Josephson array at offset charge 1/2 on the square lattice with diagonals: moment bootstrap

On the infinite square lattice with diagonals (both diagonals of every square are bonds), each site has a phase θ and an integer charge n = −i∂/∂θ. A site has 4 side bonds and 4 diagonal bonds. With ν = n − 1/2 and θ_ij = θ_i − θ_j,
H = ½ Σ ν_i² + (1/16) Σ_⟨ij⟩ ν_i ν_j − 0.05 Σ_side cos θ_ij − 0.1 Σ_diagonal cos θ_ij.
Bound the ground-state energy per site, e.

Bounds and proved ranges are rounded outwards (lower ends down, upper ends up). Gaps come from the rounded bounds.

A first lower bound is an uncertainty relation. Let C + iS = 0.05 Σ_side exp i(θ − θ_j) + 0.1 Σ_diagonal exp i(θ − θ_j) around a site, so that C² + S² ≤ 0.36. For A = ν − iS, A†A ≥ 0 reads ν² ≥ C − S². Using 2ν_i ν_j ≥ −ν_i² − ν_j², a site's energy is at least ¼ν² − ½C ≥ ¼C² − ¼C − 0.09, so e ≥ −0.1525. Using instead ν² ≥ 1/4 and C ≤ 0.6 gives −0.2375.

Trial states give the upper bounds 0.0258 from a mean-field product with ⟨n⟩ = 0.50 and |⟨exp iθ⟩| = 0.64; 0.0226 from a product of clusters of 4 and 2 sites.

The bootstrap works with the moments of a large periodic lattice's ground state, which stays a ground state when averaged over the space group, complex conjugation, the global phase and (θ, ν) → (−θ, −ν). Let 1 be a neighbour of site 0 across a side bond and 2 be a neighbour across a diagonal bond, and average over the choices. Products are Weyl-ordered. Then
e = ½⟨ν²⟩ + (1/8)⟨ν₀ν₁⟩ + (1/8)⟨ν₀ν₂⟩ − 0.1⟨cos(θ₀ − θ₁)⟩ − 0.2⟨cos(θ₀ − θ₂)⟩.
Minimizing this under constraints that the ground state obeys gives a lower bound. For any operators O, the matrix ⟨O†O′⟩ is positive (positivity), and ⟨[H, O]⟩ = 0 (stationarity). As no O can lower the energy, the matrix G(O, O′) = ½⟨O†[H, O′] + O′†[H, O]⟩ is positive too (stability). For example,
G(ν, ν) = 0.1⟨cos(θ₀ − θ₁)⟩ + 0.2⟨cos(θ₀ − θ₂)⟩
G(exp(iθ), exp(iθ)) = 1/2

The first rung is positivity for the operators 1, ν₀, and ν_j and exp ±iθ_0j for the 8 neighbours j of site 0. Later rungs add stationarity and stability, which grow with the moments in use, and these groups of operators (not counting any that the first rung has):
phases (25 operators): exp iθ within two steps
doubles (16 operators): exp 2iθ_ij on bonds at site 0
kicks (50 operators): exp iθ_i times 1, ν_i, ν_j or exp iθ_ij on the same bonds
currents (32 operators): ν_i exp ±iθ_ij there
integers: ⟨O†N(N − 1)O′⟩ is positive for phase factors O, as N = n₀ or n₀ + n_j is a whole number
Each dual certificate is checked in interval arithmetic. Its residual is controlled by a priori bounds from ⟨ν²⟩ ≤ 2.0, which holds because e is at most the energy of n = 0.

Each row keeps the earlier constraints. Where there was a choice, the first column shows the gap that each candidate would leave, and the best was taken. Gaps to 0.0226 are relative to the best trial state's gain over the state n = 0, which is 3/16 − 0.0226 = 0.1649.
gap if added | added | moments | largest matrix | e ≥ | gap | seconds (other candidates excluded)
– | first rung | 19 | 26 | −0.0722 | 57% | 0.02
phases 57%, doubles 48%, kicks 38%, currents 38%, integers 48%, stationarity 57%, stability 57% | kicks | 68 | 50 | −0.0401 | 38% | 0.05
phases 37%, doubles 38%, currents 38%, integers 26%, stationarity 37%, stability 37% | integers | 200 | 50 | −0.0209 | 26% | 0.1
phases 25%, doubles 26%, currents 23%, stationarity 26%, stability 26% | currents | 206 | 58 | −0.0146 | 23% | 0.2
phases 20%, doubles 21%, stationarity 23%, stability 23% | phases | 236 | 66 | −0.0112 | 20% | 0.3
doubles 20%, stationarity 20%, stability 20% | doubles | 244 | 74 | −0.0099 | 20% | 0.2
stationarity 20%, stability 20% | stationarity | 244 | 74 | −0.0098 | 20% | 0.3
– | stability | 1553 | 74 | −0.0098 | 20% | 8
The last rung has 81 stationarity equations. Its gap is 34% without integers, 23% without currents, 21% without phases, 21% without kicks and still 20% without any one of doubles, stationarity or stability.

Some optimal moments of the first and last rungs follow. They are uncertified, and quantities at an optimum use their unrounded values. Extremizing a moment on the last rung, with the energy held below the best trial state's, proves a range for it. A dash marks a first-rung moment that isn't in e, or a range that wasn't calculated.
moment | first rung | last rung | proved range
⟨ν²⟩ | 0.12 | 0.29 | 0.25 to 0.42
⟨cos(θ₀ − θ₁)⟩ | 0.40 | 0.45 | 0.04 to 0.55
⟨cos(θ₀ − θ₂)⟩ | 0.45 | 0.47 | 0.24 to 0.57
⟨ν₀ν₁⟩ | −0.012 | −0.030 | –
⟨cos(2θ₀ − 2θ₁)⟩ | – | 0.023 | –
In all, −0.0098 ≤ e ≤ 0.0226.

With kicks, integers, currents, phases and doubles added, at other Josephson couplings:
factor | e ≥ | trial state's e | ⟨ν²⟩
1/4 | 0.079 | 0.093 | 0.249 to 0.294
1/2 | 0.053 | 0.079 | 0.24 to 0.36
2 | −0.170 | −0.125 | 0.26 to 0.65
4 | −0.554 | −0.498 | 0.35 to 0.97